Temple and Schur bounds for Cr₅ as a trigonal bipyramid without equatorial bonds

All 5 sites are Cr³⁺ (s = 3/2). H = Σ J Sᵢ·Sⱼ over 6 bonds (model values, cm⁻¹):
J = 4 on 1–5, 2–4, 2–5, 3–4, 3–5
J = 3 on 1–4
Bound E(S), the lowest energy of total spin S, and find the ground state's spin.

Bounds are rounded outwards (lower ones down, upper ones up), and the squared elements w and the terms of Schur's sum are rounded up. Errors and differences come from the printed numbers.

With S(…) summing spins, H is H₀ = 4 S(1,2,3)·S(4,5) plus V = −S₁·S₄. If S(1,3), S(1,2,3) and S(4,5) have spins a, b and c, H₀ has Kambe's levels ε = −2 b(b+1) − 2 c(c+1) + 2 S(S+1). Also −S₁·S₄ ≥ −(3/2)×(3/2) = −2.25.

By Weyl, a sector's nth level is at least its nth ε − 2.25; ρ is this bound for n = 2. Its first Kambe state has ⟨H⟩ = η ≥ E, where each bond of V adds J × projection factors × the dot product of the groups it joins. V's squared elements w to other states follow from 6j symbols, and only nonzero ones are listed. Temple gives E ≥ η − Σw/(ρ − η) if η < ρ. The Schur complement gives E ≥ L if L < ρ and Σ w/(ε − 2.25 − L) ≤ η − L.

S = 3/2, 34 multiplets: (a, b, c) = (3, 9/2, 3) at ε = −66, (2, 7/2, 3) at −48, (3, 7/2, 3) at −48, (2, 7/2, 2) at −36, …
  η = −66 − 1×(1/3)×(1/2)×(−33/2) = −63.25, and ρ = −50.25.
  To (2, 7/2, 3) at −48: w = 15/64 < 0.2344
  To (3, 7/2, 3) at −48: w = 5/64 < 0.07813
  To (2, 7/2, 2) at −36: w = 45/64 < 0.7032
  To (3, 7/2, 2) at −36: w = 15/64 < 0.2344
  Temple: E ≥ −63.25 − 1.25013/13 ≥ −63.3462.
  Schur: L = −63.3114 works, as 0.2344/13.0614 + 0.07813/13.0614 + 0.7032/25.0614 + 0.2344/25.0614 ≤ 0.01795 + 0.00599 + 0.02806 + 0.00936 = 0.06136 ≤ 0.0614.

S = 5/2, 36 multiplets: (a, b, c) = (3, 9/2, 3) at ε = −56, (3, 9/2, 2) at −44, (2, 7/2, 3) at −38, (3, 7/2, 3) at −38, …
  η = −56 − 1×(1/3)×(1/2)×(−14) = −161/3, between −53.666667 and −53.666666, and ρ = −46.25.
  To (3, 9/2, 2) at −44: w < 0.38195
  To (2, 7/2, 3) at −38: w < 0.57292
  To (3, 7/2, 3) at −38: w < 0.19098
  To (2, 7/2, 2) at −26: w < 0.57292
  To (3, 7/2, 2) at −26: w < 0.19098
  Temple: E ≥ −53.666667 − 1.90975/7.416666 ≥ −53.9242.
  Schur: L = −53.8035 works, as 0.38195/7.5535 + 0.57292/13.5535 + 0.19098/13.5535 + 0.57292/25.5535 + 0.19098/25.5535 ≤ 0.050566 + 0.042272 + 0.014091 + 0.022421 + 0.007474 = 0.136824 ≤ 0.136833.

S = 1/2, 20 multiplets: (a, b, c) = (2, 7/2, 3) at ε = −54, (3, 7/2, 3) at −54, (1, 5/2, 3) at −40, (2, 5/2, 3) at −40, …
  η = −54 − 1×(2/7)×(1/2)×(−27/2) = −729/14, between −52.07143 and −52.07142. The lowest ε is degenerate, so Weyl's E ≥ −56.25 stands.

Diagonalization certifies −63.302621 ≤ E(3/2) ≤ −63.302620. Errors from that upper end, relative to η − E ≈ −63.25 + 63.30262 = 0.05262, with Schur and Ritz keeping the lowest Kambe states exactly:
  Weyl: ≥ −68.25 (9402%)
  Temple: ≥ −63.3462 (83%)
  1 state: ≥ −63.3114 (17%), ≤ −63.25 (100%)
  3 states: ≥ −63.3070 (8.3%), ≤ −63.2687 (64%)
  5 states: ≥ −63.302632 (0.023%), ≤ −63.30243 (0.36%)
  12 states: ≥ −63.302630 (0.019%), ≤ −63.30246 (0.30%)
  18 states: ≥ −63.302621 (<0.01%), ≤ −63.302620 (<0.01%)
With the true second level, about −46.68, in place of ρ, Temple's formula would give −63.25 − 1.25013/16.57 ≈ −63.3254, an error of 43%.

For other spins Weyl gives E(7/2) ≥ −44.25 from (3, 9/2, 3), E(9/2) ≥ −26.25 from (3, 9/2, 3), E(11/2) ≥ −4.25 from (3, 9/2, 3), and no less for the rest. So S = 3/2 is lowest, by between −56.25 + 63.30262 = 7.05262 and −53.666666 + 63.302621 = 9.635955 cm⁻¹.